Ground-state bootstrap of a loop of three Josephson junctions

Superconducting islands 1 and 2 and the ground, 0, are joined by the junctions 1–0, 1–2 (flux phase π/2) and 2–0. A junction of the default area, 1, has capacitance C and Josephson energy 6, in units of e²/2C. A further capacitance 2C joins each of 1–0 and 2–0. H = 4nᵀc⁻¹n + V, where c is the capacitance matrix in units of C, nⱼ = −i ∂/∂φⱼ counts Cooper pairs, with no cut-off, and
  V = −6 cos φ₁ − 6 cos φ₂ + 6 sin(φ₁ − φ₂).
Bound the ground energy E₀ on both sides.

Bounds, including derived ones, are rounded outwards (lower ones down, upper ones up). Gaps and growth factors come from the printed numbers, and keep two significant digits.

Here c = [4, −1; −1, 4], so the charging energy is (16n₁² + 8n₁n₂ + 16n₂²)/15. The ground state is invariant under (φ₁, φ₂) → (−φ₂, −φ₁). For an angle θ, write i[H, θ] = 2κm with [θ, m] = i, and V′ = i[m, V]. The stationarity of m sin tθ is the recursion 2κt⟨m cos tθ m⟩ = ⟨V′ sin tθ⟩ − ½κt³⟨cos tθ⟩. For instance, at t = 1:
  θ = φ₁: κ = 16/15, m = n₁ + 0.25n₂, V′ = 6 sin φ₁ + 1.5 sin φ₂ + 4.5 cos(φ₁ − φ₂)
    ⟨m cos θ m⟩ = (180 − 32⟨cos φ₁⟩ + 135⟨sin φ₂⟩ − 180⟨cos 2φ₁⟩ − 45⟨cos(φ₁ + φ₂)⟩ + 45⟨cos(φ₁ − φ₂)⟩ + 135⟨sin(2φ₁ − φ₂)⟩)/128
  θ = φ₁ − φ₂: κ = 1.6, m = 0.5n₁ − 0.5n₂, V′ = 3 sin φ₁ − 3 sin φ₂ + 6 cos(φ₁ − φ₂)
    ⟨m cos θ m⟩ = (15⟨cos φ₁⟩ + 15⟨cos φ₂⟩ − 8⟨cos(φ₁ − φ₂)⟩ − 15⟨cos(2φ₁ − φ₂)⟩ − 15⟨cos(φ₁ − 2φ₂)⟩ + 30⟨sin(2φ₁ − 2φ₂)⟩)/32

For a real periodic F, H is the local energy ε = (H exp F)/exp F plus a positive form in the operators ∂ⱼ − ∂ⱼF. Take
  F = 1.1 cos φ₁ + 1.1 cos φ₂ − 1.1 sin(φ₁ − φ₂)
  ∂₁F = −1.1 sin φ₁ − 1.1 cos(φ₁ − φ₂)
  ∂₂F = −1.1 sin φ₂ + 1.1 cos(φ₁ − φ₂)
  ε = (−847 − 1810 cos φ₁ + 363 sin φ₁ − 1810 cos φ₂ − 363 sin φ₂ + 242 cos 2φ₁ + 121 cos(φ₁ + φ₂) − 121 cos(φ₁ − φ₂) + 1590 sin(φ₁ − φ₂) + 242 cos 2φ₂ − 363 sin(2φ₁ − φ₂) − 363 sin(φ₁ − 2φ₂) − 363 cos(2φ₁ − 2φ₂))/375
A sum of squares proves ε ≥ −12.17, so E₀ ≥ −12.17. With more harmonics,
  F = 1.35 cos φ₁ − 0.24 sin φ₁ + 1.39 cos φ₂ + 0.27 sin φ₂ − 1.12 sin(φ₁ − φ₂) + 0.01 sin(φ₁ − 2φ₂) + 0.06 cos(2φ₁ − 2φ₂)
  ε = (−115774 − 180072 cos φ₁ + 37212 sin φ₁ − 176456 cos φ₂ − 34560 sin φ₂ + 35298 cos 2φ₁ − 12960 sin 2φ₁ + 19413 cos(φ₁ + φ₂) + 309 sin(φ₁ + φ₂) − 17928 cos(φ₁ − φ₂) + 155744 sin(φ₁ − φ₂) + 37232 cos 2φ₂ + 15282 sin 2φ₂ − 13068 cos(2φ₁ − φ₂) − 46332 sin(2φ₁ − φ₂) − 13932 cos(φ₁ − 2φ₂) − 45968 sin(φ₁ − 2φ₂) − 23184 cos(2φ₁ − 2φ₂) + 270 sin(2φ₁ − 2φ₂) + 189 cos(φ₁ − 3φ₂) + 973 sin(φ₁ − 3φ₂) + 4860 cos(3φ₁ − 2φ₂) − 864 sin(3φ₁ − 2φ₂) + 6012 cos(2φ₁ − 3φ₂) − 972 sin(2φ₁ − 3φ₂) − 8064 sin(3φ₁ − 3φ₂) − 8 cos(2φ₁ − 4φ₂) + 108 sin(3φ₁ − 4φ₂) + 432 cos(4φ₁ − 4φ₂))/37500
Now ε ≥ −11.69, so E₀ ≥ −11.69.

At level L, an operator O combines products of up to L of V's exponentials, and of up to L − 1 with one nⱼ. Every state has ⟨O†O⟩ ≥ 0, and the ground state is stationary and has ⟨O†[H, O]⟩ ≥ 0 too. The least and greatest ⟨H⟩ that they allow bound E₀, by exactly checked semidefinite duals. The gap is from the lower bound to the best trial energy, relative to the zero-point energy, E₀ − min V ≈ 4.19.

L | operators | lower, from ⟨O†O⟩ alone | lower | upper | gap | seconds
1 | 9 | −11.65 | −11.62 | none | 0.053 | 0.08
2 | 33 | −11.4015 | −11.39723 | −11.03 | 1.7×10⁻⁴ | 0.5
3 | 75 | −11.39680 | −11.3965127 | −11.3927 | 2.2×10⁻⁶ | 5

Trial states give E₀ ≤ −11.09 (a product state) and E₀ ≤ −11.3965034 (all |nⱼ| ≤ 15). With constraints left out at level 2:

restriction | lower | distance from the best trial energy grows by
no exponential multiplies an nⱼ | −11.424 | ×38
only multiples of one term's angle | −11.3980 | ×2.1
⟨O†[H, O]⟩ ≥ 0 only at level 1, stationarity kept | −11.4010 | ×6.2
no new operator uses φ₁ or φ₂ | −11.472 | ×100
no new operator uses φ₁ − φ₂ | −11.3988 | ×3.2

The constraints bound other means too. The last two columns are uncertified.

mean of | certified at level 2, with ⟨H⟩ ≤ the trial energy | an optimum of ⟨O†O⟩ ≥ 0 at level 1 | product state
cos φ₁ | [0.75619, 0.75635] | 0.76 | 0.78
sin(φ₁ − φ₂) | [−0.72190, −0.72163] | −0.72 | −0.65
n₁² | [1.0386, 1.0402] | 0.92 | 1.00
n₁n₂ | [−0.3906, −0.3895] | −0.34 | 0 within 10⁻⁴
cos(φ₁ − φ₂) | [0.42810, 0.42830] | 0.43 | 0.42

O = −0.8 cos φ₁ − sin φ₁ + 0.8 cos φ₂ − sin φ₂ has zero mean, ⟨O[H, O]⟩ ≤ 3.345 and ⟨O²⟩ ≥ 0.943, so E₁ − E₀ ≤ 3.548 (diagonalization gives 3.440). With a flux phase of 0 on junction 1–2 instead, level 2 and a trial state put E₀ in [−13.47665, −13.47575], lower by at least 2.07. With a flux phase of π on junction 1–2 instead, level 2 and a trial state put E₀ in [−6.061, −6.042], higher by at least 5.33. The harmonic approximation min V + ½Σω, with min V ≈ −15.588 and ω ≈ 3.72, 4.99, gives −11.233, which is provably too high.